Enclosing the natural occupation numbers of tropothione

Tropothione, C₇H₆S, is the planar ring C(S)–CH–CH–CH–CH–CH–CH, numbered 1 to 7 in that order, with S8 on C1. The ring atoms lie on a circle in the yz plane, with z pointing from its centre to C1 and numbers increasing from +z towards +y, and outside bonds are radial. Its bonds, and their symmetric copies, are C1–C2 = 1.45, C2–C3 = 1.37, C3–C4 = 1.43, C4–C5 = 1.37, C1–S8 = 1.68 and C–H = 1.09 Å. Ĥ is the Coulomb Hamiltonian of 8 π electrons (56 more are frozen) in 8 orbitals: π₁² π₂² π₃² π₄² of Hartree–Fock (RHF) in cc-pVDZ, and the 4 virtual π combinations closest to the STO-3G space. Its rounded integrals define a finite-basis problem, not the continuum one. Energies are in mEh, with totals counted from E(RHF) = −666.065 Eh. The Fock levels are π₁ −523, π₂ −423 (26% on C1), π₃ −406 (27% each on C3 and C6), π₄ −283 (49% on S8), π₅ 114 (32% on C1), π₆ 124 (24% each on C2 and C7), π₇ 384 (28% on C1) and π₈ 390 (26% each on C4 and C5). Percentages are uncertified weights of orbitals on atoms and, below, of vectors in excitations i → a of the RHF determinant (only the largest are listed).

ψ is the lowest of 900 ¹A₁ states (in C₂v), and n₁ ≥ … ≥ n₈ are the eigenvalues of its spin-summed one-electron density matrix. Given sharp floors L under its energy and β under the next level, bound them from the energies E and occupations of trial states φ: configuration interaction truncated by excitation rank. Bounds are rounded outwards. Widths are taken from the printed bounds; other table entries, intermediate steps and diagnostics use unrounded values.

As an exception, sums of occupations come from their rounded bounds. The margin (±) from Weyl's inequality is rounded up.

The second ¹A₁ level (65% π₄ → π₅), rounded down, is β = 123. A verified Cholesky factorization of Ĥ − β plus a rank-one term proves that only ψ lies below it (this step needs the whole matrix, and is not timed below). A converged Temple bound gives L ≈ −90.902. By Eckart, the angle between φ and ψ has sin²θ ≤ (E − L)/(β − L). Half of any orbital's occupation is a probability, sin²α, and no measurement separates two states by more than their angle, so α moves by at most θ. By min–max this holds for each n_k.

CISDT lies 6.6928 above L, so θ ≤ arcsin √(6.6928/213.902) ≈ 0.1779. Its n₅ = 0.0849 has α = 0.2075, so ψ's lies between 2 sin²(0.2075 − θ) and 2 sin²(0.2075 + θ), in [0.001, 0.283]. Its n₄ = 1.9208 has α = 1.3704, so ψ's lies between 2 sin²(1.3704 − θ) and 2 sin²(1.3704 + θ), in [1.727, 1.999]. Weyl's inequality with the trace distance gives only n₅ = 0.0849 ± 0.354, which does not even prove it positive. The last column divides by the uncertified true n₅ = 0.106.
φ | dimension | ms to find φ | E − L | θ ≤ | true θ (uncertified) | n₄ of φ | of ψ | n₅ of φ | of ψ | width/n₅
RHF | 1 | <0.1 | 90.9 | 0.711 | 0.38 | 2 | [1.150, 2] | 0 | [0, 0.850] | 8.0
CISD | 81 | 0.5 | 8.20 | 0.198 | 0.097 | 1.9250 | [1.708, 2] | 0.0813 | [0, 0.304] | 2.9
CISDT | 289 | 4 | 6.69 | 0.178 | 0.080 | 1.9208 | [1.727, 1.999] | 0.0849 | [0.001, 0.283] | 2.7
CISDTQ | 611 | 24 | 0.272 | 0.0357 | 0.012 | 1.9013 | [1.868, 1.930] | 0.1043 | [0.074, 0.139] | 0.61
CISDTQ5 | 819 | 53 | 0.171 | 0.0283 | 0.0091 | 1.9009 | [1.874, 1.925] | 0.1048 | [0.081, 0.132] | 0.48
CISDTQ56 | 891 | 66 | 0.00223 | 0.00323 | 0.00088 | 1.9002 | [1.8973, 1.9030] | 0.1055 | [0.1026, 0.1085] | 0.056

With CISDTQ56's θ ≤ 0.00323:
occupation | φ's natural orbital | in φ | α | in ψ
n₁ | 94% π₁ | 1.9581 | 1.4256 | [1.9562, 1.9600]
n₂ | 83% π₂ | 1.9415 | 1.3989 | [1.9393, 1.9437]
n₃ | 100% π₃ | 1.9269 | 1.3784 | [1.9244, 1.9293]
n₄ | 86% π₄ | 1.9002 | 1.3455 | [1.8973, 1.9030]
n₅ | 100% π₆ | 0.1055 | 0.2318 | [0.1026, 0.1085]
n₆ | 95% π₅ | 0.0897 | 0.2134 | [0.0870, 0.0925]
n₇ | 100% π₈ | 0.0419 | 0.1453 | [0.0400, 0.0438]
n₈ | 95% π₇ | 0.0361 | 0.1348 | [0.0344, 0.0379]

The weak occupations, from n₅ on, add up to [0.264, 0.283], while 8 less the others gives [0.264, 0.283]. Between 0.02 and 1.98, a common rule for choosing active orbitals, lie n₁ to n₈, and provably no others. Lowering L by 0.1 would widen n₅ to [0.086, 0.126], by 1 to [0.052, 0.175] and by 10 to [0.0007, 0.3703].